A one-particle bond with moving nuclei: masses 9, 6 and 1 and charges 0.8, 0.8 and −1

In the 3D continuum (ħ = 1), three particles with masses 9, 6 and 1 and charges 0.8, 0.8 and −1 have
H = p₁²/18 + p₂²/12 + p₃²/2 + 0.64/r₁₂ − 0.8/r₁₃ − 0.8/r₂₃.
E is the bottom of the spectrum at zero total momentum.

Final and intermediate bounds are rounded outwards (lower ones down, upper ones up) unless uncertified, with their coefficients and those of P rounded in the safe direction. Gaps come from the printed bounds.

1. Trial states. Any state's mean energy bounds E from above. With R = r₁₂, take ψ² = Rⁿ exp(−r₁₃ − r₂₃ − (b − 1)R). Integrating out particle 3 leaves R the weight (3 + 3R + R²)Rⁿ⁺²e^(−bR), and a factor 1/r₁₃ replaces the bracket by 3 + 3R. Below, the integrals are in units of n!/bⁿ⁺¹. By parts, ψ = e^(−F) has ⟨pᵢ²⟩ = ⟨∇ᵢ²F⟩/2. With ⟨1/r₂₃⟩ = ⟨1/r₁₃⟩, that gives ⟨p₃²⟩ = ⟨1/r₁₃⟩ and ⟨p₁²⟩ = ⟨p₂²⟩ = ⟨2/r₁₃ + 2(b − 1)/R − n/R²⟩/4. The kinetic energy is T = (41/72)⟨1/r₁₃⟩ + (2(b − 1)⟨1/R⟩ − n⟨1/R²⟩)/28.8, and the net attraction is V = 1.6⟨1/r₁₃⟩ − 0.64⟨1/R⟩. The best dilation gives −V²/(4T). A scan up to n = 24 suggests the last of these:
n = 0, b = 1.2: the norm is 6/1.2² + 18/1.2³ + 24/1.2⁴ ≈ 26.1574, and ⟨1/r₁₃⟩ ≈ (6/1.2² + 18/1.2³)/26.1574 ≈ 0.55752 and ⟨1/R⟩ ≈ (3/1.2 + 6/1.2² + 6/1.2³)/26.1574 ≈ 0.38761.
So T ≤ 0.32287, V ≥ 0.64396 and E ≤ −0.64396²/(4·0.32287) ≤ −0.3210.
n = 1, b = 1.6: the norm is 18/1.6² + 72/1.6³ + 120/1.6⁴ ≈ 42.919922, and ⟨1/r₁₃⟩ ≈ (18/1.6² + 72/1.6³)/42.919922 ≈ 0.5733788, ⟨1/R⟩ ≈ (6/1.6 + 18/1.6² + 24/1.6³)/42.919922 ≈ 0.3877133 and ⟨1/R²⟩ ≈ (3 + 6/1.6 + 6/1.6²)/42.919922 ≈ 0.2118771.
So T ≤ 0.33531, V ≥ 0.66926 and E ≤ −0.66926²/(4·0.33531) ≤ −0.3339.
n = 3, b = 2.3: the norm is 60/2.3² + 360/2.3³ + 840/2.3⁴ ≈ 70.9474, and ⟨1/r₁₃⟩ ≈ (60/2.3² + 360/2.3³)/70.9474 ≈ 0.57691, ⟨1/R⟩ ≈ (12/2.3 + 60/2.3² + 120/2.3³)/70.9474 ≈ 0.37242 and ⟨1/R²⟩ ≈ (3 + 12/2.3 + 20/2.3²)/70.9474 ≈ 0.16911.
So T ≤ 0.34453, V ≥ 0.68470 and E ≤ −0.68470²/(4·0.34453) ≤ −0.3401.

2. Fixed nuclei, from below. Dropping p₁² and p₂² can only lower E (Brattsev and Epstein). With r₁ and r₂ for r₁₃ and r₂₃, in units of length 5/4, E is at least 0.64 times the least value of ε + 0.8/R, where ε is the lowest level of h = −∇²/2 − 1/r₁ − 1/r₂ with centres R apart. Put ξ = (r₁ + r₂)/R, η = (r₂ − r₁)/R, x = η² and ψ = (ξ + c)^σ·e^(−pξ)P(x), with σ = 2R/(2p) − 1. Then hψ/ψ + 2p²/R² = (GP/P − f)/(2r₁r₂), where y = 1/(ξ + c),
f = σ[2pc + σ + 1 − 2(p(c² − 1) + cσ)y + (σ − 1)(c² − 1)y²] and GP = (1 − x)(p²P − 2P′ − 4xP″) + 4xP′.
By Barta's inequality, P > 0 and GP ≥ P·max f prove that h is at least −2p²/R². P comes from the power series, and a polynomial is nonnegative on [0, 1] if its coefficients' running sums are.
R = 1, p = 0.856: σ = 2/1.712 − 1 ≈ 0.16822, and c = 0.92 gives f ≤ 0.4615 − 0.0078y + 0.0215y² ≤ 0.4633 for 0 < y ≤ 1/1.92. P = 1 + 0.134x has GP − 0.4633P = 0.001436 + 0.107368424x − 0.098186624x² ≥ 0. So R²ε ≥ −1.465472.
R = 2.3, p = 1.66: σ = 4.6/3.32 − 1 ≈ 0.38554, and c = 0.9 gives f ≤ 1.687 − 0.024y + 0.046y² ≤ 1.688 for 0 < y ≤ 1/1.9. P = 1 + 0.53x + 0.08x² has GP − 1.688P = 0.0076 + 0.030228x + 0.22494x² − 0.220448x³ ≥ 0. So R²ε ≥ −5.5112.
R = 4.5, p = 2.78: σ = 9/5.56 − 1 ≈ 0.61871, and c = 0.9 gives f ≤ 4.098 − 0.035y + 0.045y² ≤ 4.098 for 0 < y ≤ 1/1.9. P = 1 + 1.81x + 0.8x² + 0.16x³ has GP − 4.098P = 0.0104 + 0.102624x + 0.115916x² + 1.118144x³ − 1.236544x⁴ ≥ 0. So R²ε ≥ −15.4568.

3. Between those distances. R²ε is concave, since in units of R the operator R²h is linear in R. So it lies above its chords, and for U = ε + 0.8/R:
R ≤ 0.64: the united atom gives R²ε ≥ −2R², and U ≥ −0.75.
0.64 to 1: R²ε ≥ 0.330 − 1.796R, so U ≥ 0.330/R² − 0.996/R ≥ −0.752, with the minimum at R ≈ 0.663.
1 to 2.3: R²ε ≥ 1.647 − 3.113R, so U ≥ 1.647/R² − 2.313/R ≥ −0.813, with the minimum at R ≈ 1.42.
2.3 to 4.5: R²ε ≥ 4.887 − 4.521R, so U ≥ 4.887/R² − 3.721/R ≥ −0.709, with the minimum at R ≈ 2.63.
R ≥ 4.5: ε rises with R (Lieb and Simon), so U ≥ −15.4568/4.5² ≥ −0.764.
So E ≥ −0.64·0.813 ≥ −0.5204.

Result: −0.5204 ≤ E ≤ −0.3401. The gap is 53.0% of the trial state's total binding, 0.3401. The continuum starts with the atom of particles 1 and 3, at −0.9·0.8²/2 = −0.288. So the system is bound by at least 0.0521, against 0.033 from n = 0. The exact fixed-nucleus curve, which guided each R and p, would give −0.458 as the lower bound (uncertified).

Second case. Three particles with masses 9, 6 and 1 and charges 0.9, 0.9 and −1 have
H = p₁²/18 + p₂²/12 + p₃²/2 + 0.81/r₁₂ − 0.9/r₁₃ − 0.9/r₂₃.

1. Trial states. The kinetic energy is T = (41/72)⟨1/r₁₃⟩ + (2(b − 1)⟨1/R⟩ − n⟨1/R²⟩)/28.8, and the net attraction is V = 1.8⟨1/r₁₃⟩ − 0.81⟨1/R⟩. The best dilation gives −V²/(4T). A scan up to n = 24 suggests the last of these:
n = 0, b = 1.1: the norm is 6/1.1² + 18/1.1³ + 24/1.1⁴ ≈ 34.87467, and ⟨1/r₁₃⟩ ≈ (6/1.1² + 18/1.1³)/34.87467 ≈ 0.529965 and ⟨1/R⟩ ≈ (3/1.1 + 6/1.1² + 6/1.1³)/34.87467 ≈ 0.349647.
So T ≤ 0.30422, V ≥ 0.67072 and E ≤ −0.67072²/(4·0.30422) ≤ −0.3696.
n = 1, b = 1.5: the norm is 18/1.5² + 72/1.5³ + 120/1.5⁴ ≈ 53.0370, and ⟨1/r₁₃⟩ ≈ (18/1.5² + 72/1.5³)/53.0370 ≈ 0.55307, ⟨1/R⟩ ≈ (6/1.5 + 18/1.5² + 24/1.5³)/53.0370 ≈ 0.36034 and ⟨1/R²⟩ ≈ (3 + 6/1.5 + 6/1.5²)/53.0370 ≈ 0.18226.
So T ≤ 0.32113, V ≥ 0.70365 and E ≤ −0.70365²/(4·0.32113) ≤ −0.3854.
n = 4, b = 2.5: the norm is 90/2.5² + 630/2.5³ + 1680/2.5⁴ = 97.728, and ⟨1/r₁₃⟩ ≈ (90/2.5² + 630/2.5³)/97.728 ≈ 0.559921, ⟨1/R⟩ ≈ (15/2.5 + 90/2.5² + 210/2.5³)/97.728 ≈ 0.346267 and ⟨1/R²⟩ ≈ (3 + 15/2.5 + 30/2.5²)/97.728 ≈ 0.141208.
So T ≤ 0.33531, V ≥ 0.72738 and E ≤ −0.72738²/(4·0.33531) ≤ −0.3944.

2. Fixed nuclei, from below. With r₁ and r₂ for r₁₃ and r₂₃, in units of length 10/9, E is at least 0.81 times the least value of ε + 0.9/R, where ε is the lowest level of h = −∇²/2 − 1/r₁ − 1/r₂ with centres R apart.
R = 1.3, p = 1.07: σ = 2.6/2.14 − 1 ≈ 0.21495, and c = 0.9 gives f ≤ 0.676 + 0.005y + 0.033y² ≤ 0.688 for 0 < y ≤ 1/1.9. P = 1 + 0.22x has GP − 0.688P = 0.0169 + 0.275618x − 0.251878x² ≥ 0. So R²ε ≥ −2.2898.
R = 2.8, p = 1.93: σ = 5.6/3.86 − 1 ≈ 0.45078, and c = 0.9 gives f ≤ 2.220 − 0.035y + 0.048y² ≤ 2.22 for 0 < y ≤ 1/1.9. P = 1 + 0.752x + 0.159x² has GP − 2.22P = 0.0009 + 0.0107848x + 0.6181543x² − 0.5922591x³ ≥ 0. So R²ε ≥ −7.4498.
R = 6.9, p = 3.95: σ = 13.8/7.9 − 1 ≈ 0.74684, and c = 0.9 gives f ≤ 6.615 + 0.118y + 0.036y² ≤ 6.688 for 0 < y ≤ 1/1.9. P = 1 + 4.45x + 4.23x² + 1.76x³ + 0.42x⁴ has GP − 6.688P = 0.0145 + 0.007025x + 0.07721x² + 0.090945x³ + 6.52369x⁴ − 6.55305x⁵ ≥ 0. So R²ε ≥ −31.205.

3. Between those distances. R²ε is concave, since in units of R the operator R²h is linear in R. So it lies above its chords, and for U = ε + 0.9/R:
R ≤ 0.68: the united atom gives R²ε ≥ −2R², and U ≥ −0.677.
0.68 to 1.3: R²ε ≥ 0.572 − 2.202R, so U ≥ 0.572/R² − 1.302/R ≥ −0.741, with the minimum at R ≈ 0.879.
1.3 to 2.8: R²ε ≥ 2.182 − 3.44R, so U ≥ 2.182/R² − 2.54/R ≥ −0.740, with the minimum at R ≈ 1.72.
2.8 to 6.9: R²ε ≥ 8.773 − 5.794R, so U ≥ 8.773/R² − 4.894/R ≥ −0.683, with the minimum at R ≈ 3.59.
R ≥ 6.9: ε rises with R (Lieb and Simon), so U ≥ −31.205/6.9² ≥ −0.656.
So E ≥ −0.81·0.741 ≥ −0.6003.

Result: −0.6003 ≤ E ≤ −0.3944. The gap is 52.2% of the trial state's total binding, 0.3944. The continuum starts with the atom of particles 1 and 3, at −0.9·0.9²/2 = −0.3645. So the system is bound by at least 0.0299, against 0.0051 from n = 0. The exact fixed-nucleus curve would give −0.531 as the lower bound (uncertified).